Random isotopes in a harmonic sodalite net: the zero-point energy

Atoms of mass 1 on the infinite sodalite net (the corners and edges of space-filling truncated octahedra) have one displacement x each. A site has 4 neighbours. A bond costs ½K(x_i − x_j)², with K = 1, and each site has a tether ½x². Independently, with probability 1/5, each atom has its mass multiplied by 1/9.
Bound the quantum ground-state energy per atom, e, with ħ = 1.

Bounds and ranges, including those in percent, are rounded outwards (lower ends down, upper ends up). Gaps and other percentages come from the printed bounds.

Let ξ = 1 or 9 be the factor on an atom's inverse mass, so that ξ_k = ⟨ξᵏ⟩ = 2.6, 17, 146.6, 1313, 11810.6. With D the force-constant matrix in mass-weighted coordinates, e = ½ tr √D per atom. This is 1.09278 to 1.09279 if every ξ = 1, and 3.27835 to 3.27836 if every ξ = 9. It is jointly concave in the ξ's and, as a trace norm, jointly convex in their square roots. By Jensen's inequality, the uniform crystal with ξ = 2.6 gives e ≤ 1.763, and that with ξ = 1.96 = ⟨√ξ⟩² gives e ≥ 1.529. The latter is also the energy of two pure domains, up to rounding.

At most μ₀ = 1 mode per atom can have ω > 0. The moments μ_k = tr Dᵏ per atom are sums over closed walks on the atoms. Staying has the weight 5/m, and stepping along a bond −K/m. Using one atom j times brings a factor ξ_j:
μ₁ = 5ξ₁ = 13
μ₂ = 25ξ₂ + 4ξ₁² = 452.04
μ₃ = 125ξ₃ + 60ξ₁ξ₂ = 20977
μ₄ = 625ξ₄ + 400ξ₁ξ₃ + 204ξ₂² + 24ξ₁²ξ₂ + 4ξ₁⁴ = 1034985.8704
μ₅ = 3125ξ₅ + 2500ξ₁ξ₄ + 2600ξ₂ξ₃ + 300ξ₁²ξ₃ + 300ξ₁ξ₂² + 100ξ₁³ξ₂ = 52474949

Now 2e sums ω over the modes, and μ_k sums ω²ᵏ. By Hölder's inequality, e ≤ ½√(μ₀μ₁) ≤ 1.8028 and e ≥ ½√(μ₁³/μ₂) ≥ 1.1022. Polynomials that are nonnegative for ω ≥ 0 and have no odd power beyond ω, summed over the modes, do better:
(ω − 2)²(ω − 7)²(ω² + 18ω + 95) = ω⁶ − 120ω⁴ + 6015ω² − 20412ω + 18620 ≥ 0, so 40824e ≤ 18620μ₀ + 6015μ₁ − 120μ₂ + μ₃, or e ≤ 1.5567.
ω(ω − 3)²(ω − 7)²(121ω³ + 2420ω² + 16741ω + 42000) = 121ω⁸ − 14477ω⁶ + 574183ω⁴ − 10257219ω² + 18522000ω ≥ 0, so 37044000e ≥ 10257219μ₁ − 574183μ₂ + 14477μ₃ − 121μ₄, or e ≥ 1.4102.

Such polynomials with n double roots need the moments up to μ_2n, and the best roots are Gauss nodes. The moments are exact, from an expansion in the fluctuations of ξ with the listed number of terms.
n | μ_2n/μ_(2n−1) | terms | e ≥ | e ≤ | gap/upper bound | seconds from n − 1 to n
2 | 49.3 | 225 | 1.412 | 1.554 | 9.1% | 0.002
3 | 51.8 | 1371 | 1.502 | 1.542 | 2.6% | 0.003
4 | 53.7 | 7796 | 1.5146 | 1.5374 | 1.5% | 0.01
5 | 55.4 | 42662 | 1.5239 | 1.5349 | 0.72% | 0.05
6 | 56.8 | 230685 | 1.5310 | 1.5345 | 0.23% | 0.4
7 | 58.0 | 1230885 | 1.53209 | 1.53432 | 0.15% | 4
In all, 1.53209 ≤ e ≤ 1.53432.

The random mixture lies 0.1% to 0.3% above two pure domains, so zero-point motion strictly favours demixing. At other probabilities, with n = 6 or the domains for the lower bound:
probability | μ₁ | μ₂ | e ≥ | e ≤ | excess over domains
0.1 | 9 | 237.96 | 1.31133 (domains) | 1.31412 | at most 0.22%
0.25 | 15 | 561 | 1.6407 | 1.6445 | 0.09% to 0.33%
0.5 | 25 | 1125 | 2.1873 | 2.1927 | 0.07% to 0.33%
0.75 | 35 | 1721 | 2.73481 | 2.73739 | 0.10% to 0.20%
0.9 | 41 | 2093.96 | 3.06083 | 3.06239 | 0.03% to 0.09%